Raising a lower bound a few operators at a time: one C–H σ bond and one C–N π bond of the molecule CC=NF

The molecule C₂H₄FN (SMILES CC=NF, with its heavy atoms numbered from the left). Bond lengths in Å: C2–N 1.26; C2–H8 1.09. We keep 4 electrons in 4 atom-centred combinations of RHF/cc-pVDZ orbitals, and freeze the other 28. They are 1 = sp(C2→H8), 2 = s(H8), 3 = p(C2), 4 = p(N).

Let a_p and b_p remove an up and a down electron from orbital p, and E_pq = a_p†a_q + b_p†b_q. Then H = Σ h_pq E_pq + ½ Σ (pq|rs) (E_pq E_rs − δ_qr E_ps) is defined by these rounded integrals, with h_pq = h_qp and (pq|rs) = (qp|rs) = (rs|pq). Any others are set to zero. That can drop small repulsion integrals, apart from their mean field, which we add to h. With that and the rounding, this H is only a model of the active space. Energies are in millihartree.
h11 = −1915, h22 = −1491, h33 = −1691, h44 = −1490, h12 = −431, h34 = −160
(11|11) = 830, (11|22) = 506, (11|33) = 618, (11|44) = 342, (22|22) = 793, (22|33) = 376, (22|44) = 242, (33|33) = 615, (33|44) = 364, (44|44) = 731
(12|12) = 16, (13|13) = 67, (14|14) = 2, (23|23) = 5, (34|34) = 7
(11|12) = 4, (11|34) = −16, (22|12) = 27, (22|34) = −7, (33|12) = −12, (33|34) = −6, (44|12) = −9, (44|34) = −10
(13|14) = −7, (13|23) = 3

E₀ is the lowest energy of this finite-basis H for 4 electrons with total spin 0. ⟨H⟩ is linear in the moments γ_pq = ⟨E_pq⟩ and Γ(pq|rs) = ⟨E_pq E_rs⟩ − δ_qr γ_ps, the spin-free one- and two-electron reduced density matrices (RDMs). As H is real, we can take the state to be real, with γ_pq = γ_qp and Γ(pq|rs) = Γ(rs|pq) = Γ(qp|sr). Minimizing ⟨H⟩ over all values of the moments that meet a chosen set of necessary conditions is a semidefinite program, and gives a lower bound (the variational 2-RDM method, or bootstrap).

Our operators are the excitations E_pq, the triplet excitations M_pq = √6 b_p†a_q, the singlet pairs S_pq = b_q a_p + b_p a_q, the triplet pairs T_pq = √6 a_q a_p, the hole pairs S† and T†, and c_p = √2 a_p and c†. The square roots only clear fractions. Averaging a state over all directions of its spin leaves γ and Γ unchanged, so we always do so, for trial states too. Then γ and Γ determine the averages of our operators' products. Normal ordering gives
⟨E_pq†E_rs⟩ = δ_pr γ_qs + Γ(qp|rs)
⟨M_pq†M_rs⟩ = 3δ_pr γ_qs − Γ(qp|rs) − 2Γ(qs|rp)
⟨S_pq†S_rs⟩ = Γ(pr|qs) + Γ(ps|qr)
⟨T_pq†T_rs⟩ = Γ(pr|qs) − Γ(ps|qr)
For holes, add 2δ_pq w_rs + 2δ_rs w_pq − δ_ps w_rq − δ_rq w_ps to each Γ(pq|rs), where w = δ − γ.

The N-representability conditions that we impose are:
- Sum rules, two for the number of electrons and one for the total spin: Σ γ_pp = 4, Σ_r Γ(pq|rr) = 3γ_pq and Σ_r Γ(pr|rq) = 0.
- Box bounds: 0 ≤ γ_pp ≤ 2, 0 ≤ Γ(pp|qq) ≤ 4, and any other γ is within ±1 and Γ within ±2.
- ⟨A†A⟩ ≥ 0 for each single operator A above.
- The square O†O has ⟨O†O⟩ ≥ 0 for every real combination O of the operators in a chosen basis, so that their moment matrix ⟨A†B⟩ is positive semidefinite. It has a block for each type of operator, and the constant 1 counts as type E. Complete blocks give the P (S, T), Q (S†, T†) and G (E, M) conditions.

This H is small enough to diagonalize, so we do that first. To make a trial state, we take the main kets of the exact lowest state, and optimize and round their amplitudes. This trial state, which we don't normalize, gives an upper bound. In its kets, pq creates the singlet pair a_p†b_q† + a_q†b_p†, and pp creates a_p†b_p†.
ψ = 100|12 34⟩ + 93|11 34⟩ + 85|11 44⟩ + 82|12 44⟩ + 71|22 34⟩ + 56|22 44⟩ + 53|12 33⟩ + 47|11 33⟩ + 41|22 33⟩ + 5|13 24⟩ − 5|33 44⟩
Its energy is U ≈ −5159.130, and its correlation energy, counted from the determinant of its most occupied natural orbitals, is 44. The orbitals hold 1.12, 0.88, 0.86 and 1.14 electrons. By the gap we mean U minus the lower bound, and by a gain or loss a rise or fall of the lower bound. We also solve with complete blocks beforehand, and use that bound and E₀ to judge our progress and decide when to stop.

We start with the operators that act on a single orbital:
Complete blocks: c, c†
Block E: 1, E11, E22, E33, E44
Block M: M11, M22, M33, M44
Block S: S11, S22, S33, S44
Block S†: S11†, S22†, S33†, S44†
The bound is then −5733.

At each step we look for single operators or small groups that would rule out the current minimizer, and shortlist them, mainly by cheap estimates that use ψ. We try each candidate by solving again, and keep the one that raises the bound most per operator. Those that we show or work through are picked afterwards: the winner, and a sample that favours large gains and violations. Choices are made before rounding, and ties or very near ties are broken arbitrarily. Gains, losses and computed bounds follow from the rounded gaps, so a very small gain or loss shows as zero. Moments, matrix entries, weights and other diagnostics are each rounded from unrounded values, so they can disagree in the last digits, or show as zero when small. Numbers are computed in floating point unless they are called proved. Proved bounds are rounded outwards, and the windows between them come from the printed numbers, as do percentages. By the minimizer we mean the optimal moments, taken near their analytic centre if they aren't unique.

The dual solution is a certificate: it writes ⟨H⟩ as the bound plus nonnegative terms, such as weighted squares. A term's slack is its value in ψ, so the slacks add up to the gap and show where the bound, or ψ, falls short. In a tight certificate, an operator's square can therefore have a large weight only if the operator nearly annihilates ψ. A certificate's split into squares isn't unique, so squares that we quote in different places can come from different splits.

Step 1. The gap is 574. We try 22 candidates, and show 10.
Terms with most slack, taking at most one from each block: 46(2 + Γ(12|22)) has 111; the square of E11 + 0.78 E33 + 0.48 E22 − 2.26 with weight 161 has 47.
(a) The minimizer has Γ(12|22) = −2 (0.42 in ψ; coefficient 54 in ⟨H⟩, counting every term with this moment), γ11 = 1, γ12 = 1, γ22 = 1, Γ(11|22) = 1, Γ(12|21) = 0 and Γ(22|22) = 0. For O = S22† + 0.9 S12†,
⟨O†O⟩ = [4 − 4γ22 + 2Γ(22|22)] + 0.81[2 − γ11 − γ22 + Γ(11|22) + Γ(12|21)] + 1.8[2Γ(12|22) − 2γ12] = 0.00 + 0.81 − 10.80 = −9.99, against less than 0.1 in ψ.
Adding S12† would constrain Γ(12|22), Γ(13|23) and γ12, whose box-bound terms have slack 111 + 12 + 7 = 130. It gains 216.
(b) For O = M21 − 0.9 M22,
⟨O†O⟩ = [3γ11 − 2Γ(11|22) − Γ(12|21)] + 0.81[3γ22 − 3Γ(22|22)] − 1.8[3γ12 − 3Γ(12|22)] = 1.00 + 2.43 − 16.20 = −12.77, against less than 0.1 in ψ.
Adding M21 would constrain Γ(12|22), Γ(12|33), Γ(12|44), Γ(14|42) and γ12, whose box-bound terms have slack 111 + 30 + 18 + 15 + 7 = 181. It gains 156.
(c) For O = S22 + 0.9 S12,
⟨O†O⟩ = 2Γ(22|22) + 0.81[Γ(11|22) + Γ(12|21)] + 3.6Γ(12|22) = 0.00 + 0.81 − 7.20 = −6.39, against 3.0 in ψ.
Adding S12 would constrain Γ(12|22) and Γ(13|23), whose box-bound terms have slack 111 + 12 = 123. It gains 121.
Gains from other candidates: E12 → 190; E21 → 144; M12 → 110; M34 → 52; S34 → 43; T23 and T24 → 36; T13† and T14† → 36.
We keep S12†, which puts a singlet pair into sp(C2→H8) and s(H8). The operator S12† + 0.9 S22† puts an electron into the bonding combination of sp(C2→H8) and s(H8), φ1 + 0.9φ2 (where φ_p is orbital p), which already holds 1.98 electrons. So its square averages to only 0.023 in ψ, against 1.2 for S12† alone. The new certificate has S12† in the square of S22† + 0.36 S11† + 0.31 S12† + 0.08 S33†, with weight 58, and its cross terms with S12† supply all of the coefficient 6 of Γ(13|23) in ⟨H⟩.

Step 2. The gap is 358. We try 19 candidates.
The off-diagonal moments that lower the minimizer's energy most, relative to ψ, are Γ(13|41) = 2 (−0.52 in ψ; coefficient −14 in ⟨H⟩), Γ(13|31) = −0.99 (−0.50 in ψ; coefficient 67 in ⟨H⟩), Γ(11|34) = 2 (1.03 in ψ; coefficient −32 in ⟨H⟩) and Γ(34|44) = 2 (0.56 in ψ; coefficient −20 in ⟨H⟩).
As a check, we then solve for each operator not yet in block E, with these gains: E12 → 31; E13 → 0; E14 → 0; E21 → 74; E23 → 0; E24 → 0; E31 → 0; E32 → 0; E34 → 41; E41 → 0; E42 → 0; E43 → 49.
And for each not yet in block M: M12 → 94; M13 → 0; M14 → 0; M21 → 84; M23 → 0; M24 → 0; M31 → 0; M32 → 0; M34 → 52; M41 → 0; M42 → 0; M43 → 44.
And for each not yet in block S: S12 → 103; S13 → 0; S14 → 0; S23 → 0; S24 → 0; S34 → 42.
And for each not yet in block S†: S13† → 0; S14† → 0; S23† → 0; S24† → 0; S34† → 64.
The best of these is also the best of our candidates. We keep S12, which takes a singlet pair from sp(C2→H8) and s(H8). The operator S12 − 0.9 S11 takes an electron from the antibonding combination of s(H8) and sp(C2→H8), φ2 − 0.9φ1, which holds only 0.017 electrons. So its square averages to only 0.021 in ψ, against 1.2 for S12 alone. The new certificate has S12 in the square of S12 − 0.61 S22 − 0.59 S11 − 0.05 S33 + …, with weight 158.

In tables, O combines the new operators, and perhaps some already in the basis, so that its square has a negative average at the minimizer.

Step 3. The gap is 254.8. We try 22 candidates, and show 9.
Slack in each block or other part of the certificate, leaving out any that rounds to zero: box bounds 111, single operators 28, E 58, M 1, S 2, S† 27, c 26, c† 2.
Off the diagonal, the energy is lowered most by Γ(13|41) = 2 (−0.52 in ψ; coefficient −14 in ⟨H⟩), Γ(11|34) = 2 (1.03 in ψ; coefficient −32 in ⟨H⟩) and Γ(34|44) = 2 (0.56 in ψ; coefficient −20 in ⟨H⟩).
The minimizer has Γ(13|14) = 2 (0.01 in ψ; coefficient −14 in ⟨H⟩), γ11 = 1.08, γ33 = 0.97, Γ(13|31) = −0.85 and Γ(14|41) = −0.19. For O = E13 − 0.8 E41,
⟨O†O⟩ = [γ33 + Γ(13|31)] + 0.64[γ11 + Γ(14|41)] − 1.6Γ(13|14) = 0.12 + 0.57 − 3.20 = −2.51, against 0.66 in ψ.
Adding E13 and E41 would constrain Γ(13|14), whose box-bound term has slack 28. They gain 23.4, though neither helps alone.
Other candidates:
add | O | ⟨O†O⟩ | in ψ | gain
E13, E14 | E13 − 0.9 E14 | −4.6 | 0.06 | 37.5
E21 | E33 − 0.9 E21 | −1.2 | 0.92 | 6.4
E34 | E44 − 0.8 E33 − 0.8 E34 | −3.1 | 3.1 | 25.6
M34 | M34 − 0.9 M33 | −14 | <0.1 | 55.7
M43 | M43 + 0.9 M11 | −9.4 | 2.0 | 50.3
S34 | S34 + 0.8 S33 − 0.8 S44 | −11 | 0.7 | 34.2
S34† | S33† + 0.9 S34† | −9.0 | 0.01 | 57.8
T23, T24 | T23 − 0.9 T24 | −3.0 | 0.17 | 23.6
We keep S34†, which puts a singlet pair into p(C2) and p(N). The operator S34† + 0.9 S33† puts an electron into the bonding combination of p(N) and p(C2), φ4 + 0.9φ3, which already holds 1.93 electrons. So its square averages to only 0.074 in ψ, against 1.3 for S34† alone. The new certificate has S34† in the square of S33† − 0.87 S11† + 0.7 S34† + 0.5 S44†, with weight 5.7, and its cross terms with S34† supply all of the coefficient −14 of Γ(13|14) in ⟨H⟩.

Step 4. The gap is 197.0. We try 22 candidates, and show 10.
Terms with most slack: the square of E33 + 0.93 E11 + 0.66 E22 − 2.58 with weight 153 has 53; the square of S13† with weight 60 has 28; the square of S44† + 0.13 S12† + 0.07 S33† + 0.06 S22† + … with weight 68 has 26.
(a) The minimizer has Γ(23|42) = −2 (−0.40 in ψ; coefficient 0 in ⟨H⟩), Γ(22|34) = −0.74 (0.81 in ψ; coefficient −14 in ⟨H⟩), γ22 = 0.93, γ44 = 1.03, Γ(22|22) = 0.34, Γ(33|44) = 1.00 and Γ(34|43) = 0.88. For O = M34 − 0.9 M22,
⟨O†O⟩ = [3γ44 − 2Γ(33|44) − Γ(34|43)] + 0.81[3γ22 − 3Γ(22|22)] + 1.8[Γ(22|34) + 2Γ(23|42)] = 0.21 + 1.43 − 8.53 = −6.89, against 2.9 in ψ.
Adding M34 gains 114.0.
(b) The minimizer has γ33 = 0.97. For O = M43 − 0.8 M22,
⟨O†O⟩ = [3γ33 − 2Γ(33|44) − Γ(34|43)] + 0.64[3γ22 − 3Γ(22|22)] + 1.6[Γ(22|34) + 2Γ(23|42)] = 0.03 + 1.13 − 7.58 = −6.42, against 1.7 in ψ.
Adding M43 gains 102.8.
(c) The minimizer has Γ(22|34) = −0.74 (0.81 in ψ; coefficient −14 in ⟨H⟩) and Γ(34|44) = 0.99 (0.56 in ψ; coefficient −20 in ⟨H⟩). For A = E44, B = E43 and C = E22,
⟨A†A⟩ = γ44 + Γ(44|44) = 1.10
⟨A†B⟩ = γ34 + Γ(34|44) = 1.99, ⟨B†B⟩ = γ33 + Γ(34|43) = 1.84
⟨A†C⟩ = Γ(22|44) = 0.84, ⟨B†C⟩ = Γ(22|34) = −0.74, ⟨C†C⟩ = γ22 + Γ(22|22) = 1.27
So O = A − 0.8B − 0.6C has ⟨O†O⟩ = −2.2, against 0.24 in ψ.
Adding E43 gains 83.9.
Gains from other candidates: E12, E34 and E43 → 130.6; M12 → 6.5; S23 and S24 → 32.4; S13† and S14† → 15.4; S23† and S24† → 47.6; T13 and T14 → 1.3; T14† and T24† → 15.9.
We keep M34, which moves an electron from p(N) to p(C2) and flips its spin. The operator M34 + 1.2 M44 puts an electron into the bonding combination of p(C2) and p(N), φ3 + 1.2φ4, which already holds 1.93 electrons. So its square averages to only 0.25 in ψ, against 1.4 for M34 alone. The new certificate has M34 in the square of M34 + 0.82 M44 − 0.05 M22 − 0.04 M33, with weight 70.

Step 5. The gap is 83.0. We try 22 candidates, and show 8.
Slack by part: box bounds 27, single operators 21, E 30, M 2, S 1, S† 2.
Terms with most slack: the square of E11 + 0.65 E33 + 0.42 E22 − 2.06 with weight 117 has 30; the square of S13 with weight 42 has 19; 11(2 − Γ(11|34)) has 11.
(a) The minimizer has Γ(11|34) = 2 (1.03 in ψ; coefficient −32 in ⟨H⟩), γ11 = 1.12, γ44 = 1.12, Γ(11|11) = 0.56, Γ(11|44) = 1.62, Γ(34|43) = 0.60, Γ(34|44) = 0.57 and Γ(44|44) = 0.46. For O = E11 − 0.7 E34 − 0.5 E44,
⟨O†O⟩ = [γ11 + Γ(11|11)] + 0.49[γ44 + Γ(34|43)] + 0.25[γ44 + Γ(44|44)] − 1.4Γ(11|34) − Γ(11|44) + 0.7Γ(34|44) = 1.68 + 0.84 + 0.40 − 2.80 − 1.62 + 0.40 = −1.10, against 0.61 in ψ.
Adding E34 gains 16.5.
(b) The minimizer has Γ(14|42) = 1.01 (−0.56 in ψ; coefficient 0 in ⟨H⟩) and Γ(12|44) = −0.03 (1.12 in ψ; coefficient −18 in ⟨H⟩). For A = T14† and B = T24†,
⟨A†A⟩ = 6 − 3γ11 − 3γ44 + Γ(11|44) − Γ(14|41) = 1.41
⟨A†B⟩ = −3γ12 + Γ(12|44) − Γ(14|42) = −4, ⟨B†B⟩ = 6 − 3γ22 − 3γ44 + Γ(22|44) − Γ(24|42) = 1.17
So O = A + B has ⟨O†O⟩ = −5.4, against 0.06 in ψ.
Adding T14† and T24† gains 16.3.
(c) The minimizer has Γ(12|33) = 2 (0.84 in ψ; coefficient −24 in ⟨H⟩), γ22 = 0.88, γ33 = 0.88, Γ(12|21) = 0.54 and Γ(33|33) = 0.30. For O = E33 − 0.9 E12,
⟨O†O⟩ = [γ33 + Γ(33|33)] + 0.81[γ22 + Γ(12|21)] − 1.8Γ(12|33) = 1.18 + 1.15 − 3.60 = −1.27, against 0.72 in ψ.
Adding E12 gains 9.6.
Gains from other candidates: E12, E21 and E34 → 45.5; E12 and E34 → 25.9; M21 → 9.2; S23† and S24† → 11.5; T13 and T23 → 16.3.
We keep E34, which moves an electron from p(N) to p(C2). The operator E34 − 1.2 E33 takes an electron from the antibonding combination of p(N) and p(C2), φ4 − 1.2φ3, which holds only 0.07 electrons. So its square averages to only 0.25 in ψ, against 1.8 for E34 alone. The new certificate has E34 in the square of E11 + 0.7 E33 − 0.09 E34 − 2.08 + …, with weight 124, and its cross terms with E34 supply −21 of the coefficient −32 of Γ(11|34) in ⟨H⟩.

If a square averages to −v at the minimizer, forcing it up to zero should raise the bound by about kv²/2, where k is its stiffness. A new operator often gains more than that, since it allows other squares too. One extra solve gives the stiffness of every square: 1/k = gᵀ(∇²Φ)⁻¹g, where g is the gradient of that average with respect to the independent moments, and Φ = −μ Σ log det is the interior-point solver's barrier, summed over the blocks and scalar inequalities, at the central path's point with μ = gap/200. These estimates can be a poor guide, so we leave them out at steps where box bounds account for much of the gap, and out of a step's table, or its set of worked examples, if that has an estimate far above the gap.

Step 6. The gap is 66.5. We try 21 candidates, and show 9.
Off the diagonal, the energy is lowered most by Γ(12|33) = 2 (0.84 in ψ; coefficient −24 in ⟨H⟩), Γ(13|32) = −2 (−0.41 in ψ; coefficient 6 in ⟨H⟩) and γ12 = 0.985 (0.976 in ψ; coefficient −862 in ⟨H⟩).
The minimizer has Γ(13|32) = −2 (−0.41 in ψ; coefficient 6 in ⟨H⟩). For A = M12, B = M33 and C = M34,
⟨A†A⟩ = 3γ22 − 2Γ(11|22) − Γ(12|21) = 0.88
⟨A†B⟩ = −Γ(12|33) − 2Γ(13|32) = 2, ⟨B†B⟩ = 3γ33 − 3Γ(33|33) = 1.71
⟨A†C⟩ = −Γ(12|43) − 2Γ(13|42) = 0, ⟨B†C⟩ = 3γ34 − 3Γ(33|34) = 1.59, ⟨C†C⟩ = 3γ44 − 2Γ(33|44) − Γ(34|43) = 1.48
So O = A − B + 0.6C has ⟨O†O⟩ = −2.8, against 1.4 in ψ.
Adding M12 would give the enlarged matrix the lowest eigenvalue −1.7, whose eigenvector's square has stiffness 0.092, which suggests a gain of 0.1. It gains 5.6.
Other candidates:
add | lowest eigenvector of the enlarged matrix | eigenvalue −v | eigenvector's square in ψ | k | kv²/2 | gain
E12 | 0.6 E12 − 0.6 E33 − 0.4 E11 + 0.3 E44 + … | −1.5 | 0.16 | 1.7 | 1.9 | 9.4
E43 | 0.6 E43 − 0.5 E22 − 0.5 E44 + 0.3 E11 + … | −0.70 | 0.33 | 120 | 29 | 22.4
M12, M21 | 0.6 M21 + 0.5 M12 − 0.4 M33 + 0.4 M44 + … | −3.0 | 0.64 | 0.18 | 0.8 | 18.9
M21 | 0.7 M21 − 0.4 M33 + 0.4 M44 + 0.3 M34 + … | −1.9 | 0.50 | 0.19 | 0.3 | 9.1
S13†, S14† | 0.8 S13† + 0.5 S14† | −0.56 | 0.082 | 270 | 42 | 18.9
S13†, S23† | 0.9 S13† + 0.5 S23† | −0.60 | 0.032 | 65 | 12 | 5.4
T13, T23 | 0.7 T13 − 0.7 T23 | −2.7 | 0.04 | 48 | 175 | 16.3
T14†, T24† | 0.7 T24† + 0.7 T14† | −2.7 | 0.04 | 48 | 175 | 16.3
We keep E43, which moves an electron from p(C2) to p(N).

Step 7. The gap is 44.1. We try 21 candidates, and show 6.
Off the diagonal, the energy is lowered most by Γ(12|33) = 2 (0.84 in ψ; coefficient −24 in ⟨H⟩), Γ(13|31) = −0.86 (−0.50 in ψ; coefficient 67 in ⟨H⟩) and Γ(13|32) = −2 (−0.41 in ψ; coefficient 6 in ⟨H⟩).
add | O | ⟨O†O⟩ | in ψ | gain
E13, E23 | E13 + 0.8 E23 | −2.7 | 0.01 | 11.8
M21 | M21 + 0.8 M11 − 0.8 M33 | −3.1 | 1.3 | 9.4
M43 | M43 + 0.7 M33 − 0.5 M11 | −0.73 | 0.44 | 12.2
S14, S23, S24 | S24 − 0.6 S14 − 0.4 S23 | −1.0 | 0.02 | 6.5
S23†, S24† | S24† + 0.3 S23† | −0.073 | 0.20 | 1.3
T13, T23 | T23 − 0.9 T13 | −5.0 | 0.04 | 16.9
We keep M43, which moves an electron from p(C2) to p(N) and flips its spin. The new certificate has M43 in the square of M33 + 0.56 M44 + 0.33 M43 − 0.31 M34 + …, with weight 209.

Step 8. The gap is 31.9. We try 20 candidates, and show 10.
Terms with most slack: 6.0(2 + Γ(13|32)) has 10; 6.0(2 − Γ(12|33)) has 7.
(a) The minimizer has Γ(13|32) = −2 (−0.41 in ψ; coefficient 6 in ⟨H⟩), Γ(12|33) = 2 (0.84 in ψ; coefficient −24 in ⟨H⟩), Γ(11|33) = 0.83, Γ(13|31) = −0.66, Γ(22|33) = 0.83 and Γ(23|32) = −0.17. For O = T23 − 0.9 T13,
⟨O†O⟩ = [Γ(22|33) − Γ(23|32)] + 0.81[Γ(11|33) − Γ(13|31)] − 1.8[Γ(12|33) − Γ(13|32)] = 1.00 + 1.21 − 7.20 = −4.99, against 0.04 in ψ.
Adding T13 and T23 would constrain Γ(13|32) and Γ(12|33), whose box-bound terms have slack 9.5 + 7.0 = 16.5. They gain 16.6.
(b) The minimizer has Γ(14|42) = 1.02 (−0.56 in ψ; coefficient 0 in ⟨H⟩) and Γ(12|44) = −0.05 (1.12 in ψ; coefficient −18 in ⟨H⟩). For A = T14† and B = T24†,
⟨A†A⟩ = 6 − 3γ11 − 3γ44 + Γ(11|44) − Γ(14|41) = 1.00
⟨A†B⟩ = −3γ12 + Γ(12|44) − Γ(14|42) = −4, ⟨B†B⟩ = 6 − 3γ22 − 3γ44 + Γ(22|44) − Γ(24|42) = 1.49
So O = A + 0.9B has ⟨O†O⟩ = −5.0, against 0.04 in ψ.
Adding T14† and T24† gains 16.6.
(c) The minimizer has Γ(13|32) = −2 (−0.41 in ψ; coefficient 6 in ⟨H⟩). For A = S13† and B = S23†,
⟨A†A⟩ = 2 − γ11 − γ33 + Γ(11|33) + Γ(13|31) = 0.22
⟨A†B⟩ = −γ12 + Γ(12|33) + Γ(13|32) = −0.98, ⟨B†B⟩ = 2 − γ22 − γ33 + Γ(22|33) + Γ(23|32) = 0.95
So O = A + 0.7B has ⟨O†O⟩ = −0.69, against 0.023 in ψ.
Adding S13† and S23† would constrain Γ(13|32) and Γ(12|33), whose box-bound terms have slack 9.5 + 7.0 = 16.5. They gain 3.1, though neither helps alone.
Gains from other candidates: E12 → 7.2; E13 and E23 → 9.9; M12 → 4.7; M21 → 7.2; S34 → 1.7; S13†, S14† and S23† → 3.1; T14†, T23† and T24† → 16.6.
We keep T13 and T23. To see why T23 and T13 go together, note that T23|12 34⟩ = T13|11 34⟩ and T23|13 24⟩ = −T13|11 34⟩. In ψ, |12 34⟩, |13 24⟩ and |11 34⟩ have amplitudes 100, 5 and 93, so they cancel in T23 − T13. Its square averages to 0.062 in ψ, against 1.1 for T23 alone. The new certificate has T13 in the square of T23 − 0.82 T13, with weight 3.7, and its cross terms with T13 supply all of the coefficient 6 of Γ(13|32) in ⟨H⟩.

Step 9. The gap is 15.32. We try 22 candidates, and show 10.
Slack by part: E 6.6, M 6.5, S 0.9, S† 1.2, T 0.1.
(a) The minimizer has Γ(23|24) = 0.18 (0.01 in ψ; coefficient 0 in ⟨H⟩) and Γ(14|23) = −0.16 (0.01 in ψ; coefficient 0 in ⟨H⟩). For A = S22, B = S34, C = S12 and D = S44,
⟨A†A⟩ = 2Γ(22|22) = 0.61
⟨A†B⟩ = 2Γ(23|24) = 0.36, ⟨B†B⟩ = Γ(33|44) + Γ(34|43) = 1.35
⟨A†C⟩ = 2Γ(12|22) = 0.84, ⟨B†C⟩ = Γ(13|24) + Γ(14|23) = −0.31, ⟨C†C⟩ = Γ(11|22) + Γ(12|21) = 1.15
⟨A†D⟩ = 2Γ(24|24) = −0.03, ⟨B†D⟩ = 2Γ(34|44) = 1.10, ⟨C†D⟩ = 2Γ(14|24) = 0.00, ⟨D†D⟩ = 2Γ(44|44) = 0.97
So O = A − 0.8B − 0.7C + 0.7D has ⟨O†O⟩ = −0.86, against 0.056 in ψ.
Adding S34 would give eigenvalue −0.40 and stiffness 67, so we expect 5.4. It gains 1.72.
(b) The minimizer has Γ(22|34) = 0.62 (0.81 in ψ; coefficient −14 in ⟨H⟩) and Γ(24|42) = −0.71 (−0.52 in ψ; coefficient 0 in ⟨H⟩). For A = S24† and B = S23†,
⟨A†A⟩ = 2 − γ22 − γ44 + Γ(22|44) + Γ(24|42) = 0.17
⟨A†B⟩ = −γ34 + Γ(22|34) + Γ(23|42) = −0.57, ⟨B†B⟩ = 2 − γ22 − γ33 + Γ(22|33) + Γ(23|32) = 0.94
So O = A + 0.5B has ⟨O†O⟩ = −0.17, against 0.10 in ψ.
Adding S23† and S24† would give eigenvalue −0.13 and stiffness 620, so we expect 5.2. They gain 4.06, though neither helps alone.
(c) The minimizer has Γ(11|34) = 1.135 (1.03 in ψ; coefficient −32 in ⟨H⟩), Γ(11|44) = 1.39 (1.30 in ψ), Γ(14|41) = −0.45 (−0.62 in ψ; coefficient 2 in ⟨H⟩), γ11 = 1.118, Γ(11|33) = 0.84, Γ(13|31) = −0.67 and Γ(13|41) = −0.56. For O = M41 + 0.7 M31,
⟨O†O⟩ = [3γ11 − 2Γ(11|44) − Γ(14|41)] + 0.49[3γ11 − 2Γ(11|33) − Γ(13|31)] − 1.4[2Γ(11|34) + Γ(13|41)] = 1.02 + 1.15 − 2.39 = −0.22, against 0.19 in ψ.
Adding M31 and M41 would give eigenvalue −0.15 and stiffness 100, so we expect 1.1. They gain 0.97, though neither helps alone.
Gains from other candidates: E12 → 0.00; E21 → 0.00; M21 → 0.04; S13†, S14† and S24† → 0.00; T14 → 0.03; T14 and T24 → 0.49; T24 → 0.00.
We keep S23† and S24†. The new certificate has S23† in the square of S24† + 0.55 S23†, with weight 35.

Step 10. The gap is 11.26. We try 21 candidates, and show 10.
Terms with most slack: the square of E11 + 0.87 E33 + 0.82 E22 − 2.66 + … with weight 323 has 3.1; the square of S24† + 0.55 S23† with weight 35 has 2.9; the square of M33 + 0.99 M43 − 0.4 M34 + 0.22 M22 + … with weight 45 has 2.9.
(a) The minimizer has Γ(12|34) = 0 (0.87 in ψ; coefficient 0 in ⟨H⟩) and Γ(12|43) = 0 (0.93 in ψ; coefficient 0 in ⟨H⟩). For A = E11, B = E12, C = E43 and D = E34,
⟨A†A⟩ = γ11 + Γ(11|11) = 1.67
⟨A†B⟩ = γ12 + Γ(11|12) = 1.54, ⟨B†B⟩ = γ22 + Γ(12|21) = 1.45
⟨A†C⟩ = Γ(11|34) = 1.06, ⟨B†C⟩ = Γ(12|34) = 0, ⟨C†C⟩ = γ33 + Γ(34|43) = 1.54
⟨A†D⟩ = Γ(11|34) = 1.06, ⟨B†D⟩ = Γ(12|43) = 0, ⟨C†D⟩ = Γ(34|34) = 0.29, ⟨D†D⟩ = γ44 + Γ(34|43) = 1.81
So O = A − 0.8B − 0.5C − 0.4D has ⟨O†O⟩ = −1.0, against 0.36 in ψ.
Adding E12 would give eigenvalue −0.71 and stiffness 0.065, so we expect 0.02. It gains 0.00.
(b) The minimizer has Γ(12|34) = 0 (0.87 in ψ; coefficient 0 in ⟨H⟩). For A = S14†, B = S24† and C = S13†,
⟨A†A⟩ = 2 − γ11 − γ44 + Γ(11|44) + Γ(14|41) = 0.61
⟨A†B⟩ = −γ12 + Γ(12|44) + Γ(14|42) = −0.54, ⟨B†B⟩ = 2 − γ22 − γ44 + Γ(22|44) + Γ(24|42) = 0.26
⟨A†C⟩ = −γ34 + Γ(11|34) + Γ(13|41) = −0.42, ⟨B†C⟩ = Γ(12|34) + Γ(14|32) = 0, ⟨C†C⟩ = 2 − γ11 − γ33 + Γ(11|33) + Γ(13|31) = 0.27
So O = A + B + 0.8C has ⟨O†O⟩ = −0.71, against 0.32 in ψ.
Adding S13† and S14† would give eigenvalue −0.48 and stiffness 0.027, so we expect less than 0.01. They gain 4.01, though neither helps alone.
Gains from other candidates: E21 → 0.00; M32, M41 and M42 → 0.00; M41 and M42 → 0.00; S13, S23 and S24 → 0.03; S34 → 0.82; T14 → 0.00; T14 and T24 → 0.04; T13†, T23† and T24† → 0.00.
We keep S13† and S14†. Note that S13†|12 34⟩ = −S23†|11 34⟩ and S13†|13 24⟩ = 2 S23†|11 34⟩. In ψ, |12 34⟩, |13 24⟩ and |11 34⟩ have amplitudes 100, 5 and 93, so they cancel in S13† + 0.97 S23†. Its square averages to 0.030 in ψ, against 0.47 for S13† alone. The new certificate has S13† in the square of S13† + 0.81 S23† − 0.1 S14†, with weight 68, and its cross terms with S13† supply −13 of the coefficient −32 of Γ(11|34) in ⟨H⟩.

Step 11. The gap is 7.25. We try 12 candidates, and show 7.
Terms with most slack: the square of E11 + 0.95 E33 + 0.85 E22 − 2.7 + … with weight 306 has 2.2; the square of S13† + 0.75 S23† − 0.72 S24† − 0.66 S14† with weight 46 has 1.6.
(a) The minimizer has Γ(12|34) = 0.19 (0.87 in ψ; coefficient 0 in ⟨H⟩) and Γ(14|32) = 0.19 (−0.45 in ψ; coefficient 0 in ⟨H⟩). For A = T23, B = T13 and C = T24,
⟨A†A⟩ = Γ(22|33) − Γ(23|32) = 1.16
⟨A†B⟩ = Γ(12|33) − Γ(13|32) = 1.27, ⟨B†B⟩ = Γ(11|33) − Γ(13|31) = 1.39
⟨A†C⟩ = Γ(22|34) − Γ(23|42) = 0.94, ⟨B†C⟩ = Γ(12|34) − Γ(14|32) = 0, ⟨C†C⟩ = Γ(22|44) − Γ(24|42) = 1.48
So O = A − 0.8B − 0.5C has ⟨O†O⟩ = −0.55, against 0.26 in ψ.
Adding T24 would give eigenvalue −0.30 and stiffness 0.050, so we expect less than 0.01. It gains 0.00.
(b) The minimizer has Γ(13|14) = 0.05 (0.01 in ψ; coefficient −14 in ⟨H⟩) and Γ(14|23) = −0.03 (0.01 in ψ; coefficient 0 in ⟨H⟩). For A = S11, B = S44, C = S12 and D = S34,
⟨A†A⟩ = 2Γ(11|11) = 1.07
⟨A†B⟩ = 2Γ(14|14) = −0.04, ⟨B†B⟩ = 2Γ(44|44) = 0.98
⟨A†C⟩ = 2Γ(11|12) = 1.12, ⟨B†C⟩ = 2Γ(14|24) = 0.01, ⟨C†C⟩ = Γ(11|22) + Γ(12|21) = 1.17
⟨A†D⟩ = 2Γ(13|14) = 0.11, ⟨B†D⟩ = 2Γ(34|44) = 1.13, ⟨C†D⟩ = Γ(13|24) + Γ(14|23) = −0.06, ⟨D†D⟩ = Γ(33|44) + Γ(34|43) = 1.32
So O = A + B − 0.9C − 0.9D has ⟨O†O⟩ = −0.38, against 0.012 in ψ.
Adding S34 would give eigenvalue −0.13 and stiffness 59, so we expect 0.50. It gains 0.60.
Gains from other candidates: E12 → 0.00; M12 → 0.02; M21 → 0.11; T14 and T24 → 0.56; T23† and T24† → 0.37.
We keep S34, which takes a singlet pair from p(C2) and p(N). Note that S44|12 44⟩ = S34|12 34⟩. These kets have amplitudes 82 and 100 in ψ, so they cancel in S44 − 0.82 S34. Its square averages to 0.005 in ψ, against 1.0 for S44 alone. The new certificate has S34 in the square of S34 − 0.99 S44 − 0.29 S33 − 0.13 S11 + …, with weight 38.

Step 12. The gap is 6.65. We try 11 candidates, and show 7.
(a) The minimizer has Γ(22|34) = 0.67 (0.81 in ψ; coefficient −14 in ⟨H⟩) and Γ(23|42) = −0.27 (−0.40 in ψ; coefficient 0 in ⟨H⟩). For A = T24† and B = T23†,
⟨A†A⟩ = 6 − 3γ22 − 3γ44 + Γ(22|44) − Γ(24|42) = 1.39
⟨A†B⟩ = −3γ34 + Γ(22|34) − Γ(23|42) = −1.80, ⟨B†B⟩ = 6 − 3γ22 − 3γ33 + Γ(22|33) − Γ(23|32) = 1.98
So O = A + 0.8B has ⟨O†O⟩ = −0.22, against 0.19 in ψ.
Adding T23† and T24† would give eigenvalue −0.14 and stiffness 77, so we expect 0.75. They gain 0.58.
(b) The minimizer has Γ(14|32) = 0.19 (−0.45 in ψ; coefficient 0 in ⟨H⟩) and Γ(13|42) = 0.27 (−0.45 in ψ; coefficient 0 in ⟨H⟩). For A = M43, B = M12 and C = M34,
⟨A†A⟩ = 3γ33 − 2Γ(33|44) − Γ(34|43) = 0.55
⟨A†B⟩ = −Γ(12|34) − 2Γ(14|32) = −0.56, ⟨B†B⟩ = 3γ22 − 2Γ(11|22) − Γ(12|21) = 0.87
⟨A†C⟩ = −3Γ(34|34) = −0.88, ⟨B†C⟩ = −Γ(12|43) − 2Γ(13|42) = −0.82, ⟨C†C⟩ = 3γ44 − 2Γ(33|44) − Γ(34|43) = 1.48
So O = A + 0.8B + 0.8C has ⟨O†O⟩ = −1.3, against 0.63 in ψ.
Adding M12 would give eigenvalue −1.0 and stiffness 0.042, so we expect 0.02. It gains 0.18.
(c) The minimizer has Γ(13|42) = 0.27 (−0.45 in ψ; coefficient 0 in ⟨H⟩) and Γ(12|43) = 0.27 (0.93 in ψ; coefficient 0 in ⟨H⟩). For A = T13, B = T14 and C = T23,
⟨A†A⟩ = Γ(11|33) − Γ(13|31) = 1.39
⟨A†B⟩ = Γ(11|34) − Γ(13|41) = 1.80, ⟨B†B⟩ = Γ(11|44) − Γ(14|41) = 1.98
⟨A†C⟩ = Γ(12|33) − Γ(13|32) = 1.26, ⟨B†C⟩ = Γ(12|43) − Γ(13|42) = 0, ⟨C†C⟩ = Γ(22|33) − Γ(23|32) = 1.15
So O = A − 0.7B − 0.7C has ⟨O†O⟩ = −1.4, against 0.36 in ψ.
Adding T14 would give eigenvalue −0.69 and stiffness 0.038, so we expect 0.01. It gains 0.58.
Gains from other candidates: E12 → 0.00; E21 → 0.00; M21 → 0.42; T13†, T23† and T24† → 0.58.
We keep T14, which takes a triplet pair from sp(C2→H8) and p(N).

Step 13. The gap is 6.07. We try 8 candidates, and show 6.
Off the diagonal, the energy is lowered most by Γ(11|34) = 1.08 (1.03 in ψ; coefficient −32 in ⟨H⟩), Γ(13|31) = −0.518 (−0.498 in ψ; coefficient 67 in ⟨H⟩), Γ(13|13) = −0.015 (−0.009 in ψ; coefficient 67 in ⟨H⟩) and Γ(12|33) = 0.847 (0.836 in ψ; coefficient −24 in ⟨H⟩).
add | eigenvector | −v | in ψ | k | kv²/2 | gain
E12 | 0.6 E12 + 0.5 E43 − 0.4 E11 − 0.4 E44 + … | −0.36 | 0.070 | 0.076 | <0.01 | 0.10
M12 | 0.7 M43 + 0.6 M12 + 0.2 M22 − 0.2 M11 + … | −0.56 | 0.005 | 0.042 | 0.01 | 0.61
M21 | 0.6 M34 + 0.6 M21 + 0.3 M11 − 0.3 M22 + … | −0.43 | 0.013 | 0.056 | 0.01 | 0.57
T24 | 0.6 T13 − 0.5 T14 + 0.5 T24 − 0.3 T23 | −0.72 | 0.10 | 0.020 | 0.01 | 0.23
T13†, T14†, T24† | 0.7 T14† + 0.5 T24† + 0.4 T13† | −0.38 | 0.14 | 0.040 | <0.01 | 0.00
T13†, T23†, T24† | 0.7 T23† + 0.5 T24† + 0.5 T13† | −0.65 | 0.13 | 0.026 | 0.01 | 0.00
We keep M12, which moves an electron from s(H8) to sp(C2→H8) and flips its spin. Note that M12|22 34⟩ = −M22|12 34⟩. These kets have amplitudes 71 and 100 in ψ, so they cancel in M12 + 0.71 M22. Its square averages to 0.0040 in ψ, against 0.91 for M12 alone. The new certificate has M12 in the square of M12 − 0.78 M33 + 0.71 M22 − 0.62 M44 + …, with weight 36.

Step 14. The gap is 5.46. We try 12 candidates, and show 6.
add | eigenvector | −v | in ψ | k | kv²/2 | gain
E12 | 0.5 E33 − 0.5 E12 + 0.4 E11 − 0.3 E44 + … | −0.020 | 0.013 | 1600 | 0.32 | 0.30
E13, E24 | 0.8 E13 + 0.6 E24 | −0.028 | 0.023 | 4600 | 1.8 | 0.49
E31, E42 | 0.8 E42 + 0.6 E31 | −0.028 | 0.023 | 4700 | 1.8 | 0.49
M21 | 0.6 M21 − 0.6 M43 − 0.3 M22 − 0.3 M34 + … | −0.078 | 0.0079 | 190 | 0.58 | 0.53
T24 | 0.6 T14 − 0.6 T23 − 0.4 T24 + 0.2 T13 | −0.075 | 0.045 | 550 | 1.5 | 0.50
T13†, T14†, T23† | 0.7 T23† − 0.6 T14† + 0.4 T13† | −0.071 | 0.053 | 590 | 1.5 | 0.41
We keep M21, which moves an electron from sp(C2→H8) to s(H8) and flips its spin. Note that M21|11 34⟩ = M22|12 34⟩. These kets have amplitudes 93 and 100 in ψ, so they cancel in M21 − 0.93 M22. Its square averages to 0.009 in ψ, against 1.6 for M21 alone. The new certificate has M21 in the square of M33 + 0.91 M44 + 0.87 M22 − 0.64 M21 + …, with weight 103, and its cross terms with M21 supply −345 of the coefficient −862 of γ12 in ⟨H⟩.

Steps 15 to 18, showing only what we keep:
step | gap | add | O | ⟨O†O⟩ | in ψ | gain
15 | 4.93 | T24 | T14 − 0.7 T23 − 0.6 T24 | −0.078 | 0.092 | 0.32
16 | 4.61 | E12 | E33 − 0.6 E22 − 0.43 E12 + 0.4 E43 − 0.26 E34 | −0.010 | 0.010 | 0.60
17 | 4.01 | E21 | E22 + 0.7 E12 − 0.63 E21 − 0.6 E11 − 0.5 E33 + 0.2 E34 | −0.014 | 0.012 | 0.58
18 | 3.43 | E31, E32, E42 | E31 + 0.8 E42 − 0.4 E32 | −0.027 | 0.026 | 1.06

With 23 operators added, the bound is −5161.496 and the gap is 2.366. We stop here to keep the program small.

To judge what completing one block would gain, we can add up kv²/2 over the negative eigenvectors that it would have at the last minimizer:
block | lowest eigenvalue | Σ kv²/2 | gain
E | −0.012 | <0.001 | 0.343
M | 0 | 0 | 0.000
S | 0 | 0 | 0.000
T | 0 | 0 | 0.000
T† | 0 | 0 | 0.000
Completing every block, which gives all of P, Q and G, would leave a gap of 1.787. Adding the T1 and T2 conditions as well, ⟨O†O + OO†⟩ ≥ 0 for every cubic O, would leave 0.049.

To see which of the first 17 choices still matter, we take each out of the final basis in turn:
operators | gain when added | loss if removed now
S12† | 216 | 0.98
S12 | 103 | 0.419
S34† | 57.8 | 0.025
M34 | 114.0 | 0.518
E34 | 16.5 | 0.510
E43 | 22.4 | 0.560
M43 | 12.2 | 0.82
T13, T23 | 16.6 | 0.000
S23†, S24† | 4.06 | 0.65
S13†, S14† | 4.01 | 0.65
S34 | 0.60 | 0.73
T14 | 0.58 | 0.000
M12 | 0.61 | 0.504
M21 | 0.53 | 1.03
T24 | 0.32 | 0.000
E12 | 0.60 | 1.32
E21 | 0.58 | 0.66

Every eigenstate is also stationary, with ⟨[H, E_pq]⟩ = 0, which is linear in the same moments.
This is what the most violated of these conditions would have gained at step 2, where the gap was 358 and our choice gained 103:
condition | value at the minimizer | gain
⟨[H, E12]⟩ = 0 | −84 | 0
⟨[H, E34]⟩ = 0 | −456 | 5
Imposing them for all p and q gains 6 at that step, 0.000 with the final basis, and 0.000 with complete blocks.

The sum-of-squares certificate for the conditions that we chose, rounded to rational numbers and verified in exact arithmetic, proves E₀ ≥ −5161.496. These are some of its main squares:
weight | operator | slack
454 | E22 + 0.47 E11 + 0.45 E33 − 1.91 + … | 0.16
249 | E11 + 0.72 E33 − 0.48 E12 − 1.68 + … | 0.04
154 | S12† + 0.7 S11† + 0.52 S22† + 0.05 S33† + … | 0.11
63 | E31 + 0.61 E42 − 0.59 E32 | 1.15
55 | M33 + 0.65 M44 − 0.64 M21 − 0.51 M34 + … | 0.22
35 | S33 − 0.79 S34 + 0.31 S44 + 0.27 S11 + … | 0.04

With the trial state, we have proved −5161.496 ≤ E₀ ≤ −5159.129, a window of 2.367, or 5.4% of ψ's correlation energy. Our earlier diagonalization gave E₀ ≈ −5159.178, so the lower bound is off by 2.318 and the upper by 0.049.